Saturation field of competing exchange on the frustrated bilayer square-octagon lattice, J = (0.6, 1, 1, 0.4, −3)

Spins 1/2 sit on the infinite frustrated bilayer square-octagon lattice. Its 2D cell has eight sites (A1 to A8), and A5(0,−1) is A5 shifted by (0,−1) cells. Each cell's 28 bonds form five symmetry classes:
class 1, J₁ = 0.6: A1–A2, A1–A8, A2–A5, A3–A4, A3–A7, A4–A6, A5–A8, A6–A7 (in a layer, making squares)
class 2, J₂ = 1: A1–A5(0,−1), A2–A8(−1,0), A3–A6(−1,0), A4–A7(0,1) (in a layer, making dimers)
class 3, J₃ = 1: A1–A7, A2–A3, A4–A5, A6–A8 (rungs, making dimers)
class 4, J₄ = 0.4: A1–A3, A1–A6, A2–A4, A2–A7, A3–A5, A4–A8, A5–A6, A7–A8 (diagonals between the layers, making squares)
class 5, J₅ = −3: A1–A4(0,−1), A2–A6(−1,0), A3–A8(−1,0), A5–A7(0,1) (diagonals between the layers, making dimers)
H = Σ J Sᵢ·Sⱼ − h Σ Sᶻᵢ counts each bond once, with ħ = 1. Bound h*, the least h at which the fully polarized state is a ground state.

Bounds are rounded outwards (lower ones down, upper ones up), and a tiny safety margin can shift even round values. Gaps come from the printed bounds.

Let p₁, p₂, p₃, p₄, p₅ average the singlet projector Π = 1/4 − S·S by class, and n average ν = 1/2 − Sᶻ. A cell's energy exceeds the polarized state's by −4.8 p₁ − 4p₂ − 4p₃ − 3.2 p₄ + 12p₅ + 8hn. Since 0 ≤ Πᵢⱼ ≤ νᵢ + νⱼ, and the antiferromagnetic couplings sum to 4 at A1, h* ≤ 4.

Give a magnon, or one flipped spin, the amplitudes u = −1, 1, −1, 1, −1, −1, 1, 1 on A1, A2, A3, A4, A5, A6, A7, A8, changing sign with each step along the first or second axis. A bond's Π is then (Δu)²/2, and by class Σ(Δu)² is 8 × 2² = 32, 4 × 2² = 16, 4 × 2² = 16, 0 and 0. So h* ≥ (0.6 × 32 + 16 + 16)/(2 × 8) = 16/5 = 3.2.

A search for compact bound states of two, three or four magnons found none that beats one magnon.

Spread the coefficients of −4.8 p₁ − 4p₂ − 4p₃ − 3.2 p₄ + 12p₅ + 8hn over a cluster to make an operator W, perhaps with added terms whose weights cancel over equivalent places. If W ≥ 0, then summing its symmetry copies shows that no state lies below the polarized one, so h* ≤ h. Here is one of 12 clusters tried with tuned weights, the best trade-off of bound and simplicity in its size range:
I, a class-1 bond with four of its ten neighbours: A1, A2, A3, A7, A5(0,−1), A8(−1,0)
The table has the best h at which a search by Newton's method certified each, to 0.001, with the number of free weights in brackets.
cluster | sites | equal weights | tuned weights | added pair terms | added three-site terms | gap relative to 3.200 | seconds
I | 6 | 4.091 | 3.201 (3) | 3.201 (5) | 3.201 (9) | 0.031% | 0.9

At h = 3.21, number the sites of I from 1 to 6 and share out these weights evenly:
Π, class 1, total −4.8: −1.6 over 1–2; −3.2 over 3–4
Π, class 2, total −4: −4 over 1–5, 2–6
Π, class 3, total −4: −4 over 1–4, 2–3
Π, class 4, total −3.2: −3.2 over 1–3, 2–4
Π, class 5, total 12: 12 over 3–6, 4–5
ν, total 25.68: 11.28 over 1, 2; 10.4 over 3, 4; 4 over 5, 6
With 1 to 6 flipped spins, W's lowest levels are 0.013, 0.99, 2.9, 7.4, 15, 26. Interval Cholesky factorization proves W ≥ 0.013 outside the polarized state, where it vanishes, so h* ≤ 3.21. The table's 3.201 comes from a separate certificate at that h, with the weights tuned to seven decimals.

The best upper bound is the table's entry for I with tuned weights, whose certificate isn't printed. So 3.200 ≤ h* ≤ 3.201. The two sides are only 0.001 apart.